Eleven impenetrable particles of unequal masses

Point particles of masses 1, 2, 2, 6, 6, 1, 1, 6, 2, 1 and 6 keep that order in a hard box of length 1. H = −Σ(1/mᵢ)∂ᵢ², and ψ vanishes at every contact, so this is a billiard in an 11-simplex. Bound its ground energy E, in units of π².

Bounds are rounded outwards (lower ones down, upper ones up). Percentages come from the printed bounds.

Equal masses m are free fermions with E = 506/m, and adding mass lowers E, so 253/3 ≤ E ≤ 506.

Let s₀, …, s₁₁ be the gaps. Their product φ is positive, and its local energy Hφ/φ, whose minimum is a lower bound (Barta), is 2/(s₀s₁) + 1/(s₁s₂) + 1/(s₂s₃) + 1/(3s₃s₄) + 1/(3s₄s₅) + 2/(s₅s₆) + 2/(s₆s₇) + 1/(3s₇s₈) + 1/(s₈s₉) + 2/(s₉s₁₀) + 1/(3s₁₀s₁₁). Apply AM–GM with the weights (8, 4, 5, 3, 3, 6, 7, 2, 5, 7, 4)/54. The resulting monomial is least at s = (8, 12, 9, 8, 6, 9, 13, 9, 7, 12, 11, 4)/108, so π²E ≥ 8×54³/(4⁴·6¹²·7²¹·8²⁸·9²⁷·10¹⁰·11¹¹·12²⁶·13¹³·18⁶·24⁴)^(1/54), or E ≥ 154.0.

Dropping the kinetic energy of every (k + 1)-th particle turns it into a wall that may stand anywhere. A block between walls costs e/length², and by Hölder the blocks together cost at least (Σ∛e)³. Unequal blocks are triangles and tetrahedra, certified by finite elements. Their e and all cube roots are rounded down.

k | frozen particles | blocks' masses and e | cost
1 | 1, 3, 5, 7, 9, 11 | (2) 1/2; (6) 1/6; (1) 1; (6) 1/6; (1) 1 | (0.793 + 0.550 + 1 + 0.550 + 1)³ ≥ 59.00
1 | 2, 4, 6, 8, 10 | (1) 1; (2) 1/2; (6) 1/6; (1) 1; (2) 1/2; (6) 1/6 | (1 + 0.793 + 0.550 + 1 + 0.793 + 0.550)³ ≥ 102.8
2 | 1, 4, 7, 10 | (2, 2) 5/2; (6, 1) 2.475; (6, 2) 1.555; (6) 1/6 | (1.357 + 1.352 + 1.158 + 0.550)³ ≥ 86.17
2 | 2, 5, 8, 11 | (1) 1; (2, 6) 1.555; (1, 1) 5; (2, 1) 3.643 | (1 + 1.158 + 1.709 + 1.538)³ ≥ 157.9
2 | 3, 6, 9 | (1, 2) 3.643; (6, 6) 5/6; (1, 6) 2.475; (1, 6) 2.475 | (1.538 + 0.941 + 1.352 + 1.352)³ ≥ 139.2
3 | 1, 5, 9 | (2, 2, 6) 5.063; (1, 1, 6) 8.718; (1, 6) 2.475 | (1.717 + 2.058 + 1.352)³ ≥ 134.7
3 | 2, 6, 10 | (1) 1; (2, 6, 6) 3.665; (1, 6, 2) 7.398; (6) 1/6 | (1 + 1.541 + 1.948 + 0.550)³ ≥ 127.9
3 | 3, 7, 11 | (1, 2) 3.643; (6, 6, 1) 5.220; (6, 2, 1) 6.832 | (1.538 + 1.734 + 1.897)³ ≥ 138.1
3 | 4, 8 | (1, 2, 2) 9.163; (6, 1, 1) 8.718; (2, 1, 6) 6.729 | (2.092 + 2.058 + 1.887)³ ≥ 220.0

Each particle moves in k of its k + 1 rows, so E ≥ 59.00 + 102.8 ≥ 161.8, E ≥ (86.17 + 157.9 + 139.2)/2 ≥ 191.6 and E ≥ (134.7 + 127.9 + 138.1 + 220.0)/3 ≥ 206.9. From above, try Πsᵃ, with a power a for each gap.

gap | adjacent Σ1/m | a | Σ(1/m)/(2a − 1) | mean s
s₀ | 1 | 3/2 | 1/2 | 4/46.5 = 0.086
s₁ | 1 + 1/2 = 3/2 | 7/4 | 3/5 | 4.5/46.5 = 0.097
s₂ | 1/2 + 1/2 = 1 | 3/2 | 1/2 | 4/46.5 = 0.086
s₃ | 1/2 + 1/6 = 2/3 | 5/4 | 4/9 | 3.5/46.5 = 0.075
s₄ | 1/6 + 1/6 = 1/3 | 1 | 1/3 | 3/46.5 = 0.065
s₅ | 1/6 + 1 = 7/6 | 3/2 | 7/12 | 4/46.5 = 0.086
s₆ | 1 + 1 = 2 | 7/4 | 4/5 | 4.5/46.5 = 0.097
s₇ | 1 + 1/6 = 7/6 | 3/2 | 7/12 | 4/46.5 = 0.086
s₈ | 1/6 + 1/2 = 2/3 | 5/4 | 4/9 | 3.5/46.5 = 0.075
s₉ | 1/2 + 1 = 3/2 | 7/4 | 3/5 | 4.5/46.5 = 0.097
s₁₀ | 1 + 1/6 = 7/6 | 3/2 | 7/12 | 4/46.5 = 0.086
s₁₁ | 1/6 | 1 | 1/6 | 3/46.5 = 0.065

With Σ(2a + 1) = 46.5 and the fourth column's sum, Dirichlet's integral gives π²E ≤ 45.5×44.5×(221/36)/4. A polynomial factor improves on it:

degree | terms | E ≤ | excess over 220.0 | time
0 | 1 | 314.9 | 43% | 10 ms
1 | 12 | 308.3 | 40% | 10 ms
2 | 78 | 285.0 | 30% | 20 ms
3 | 364 | 277.5 | 26% | 0.3 s

So 220.0 ≤ E ≤ 277.5, where the lower bound is the cost of freezing particles 4 and 8, since each row is a bound by itself. The last trial state has the mean gaps (0.084, 0.097, 0.085, 0.074, 0.061, 0.090, 0.107, 0.090, 0.075, 0.098, 0.089, 0.050).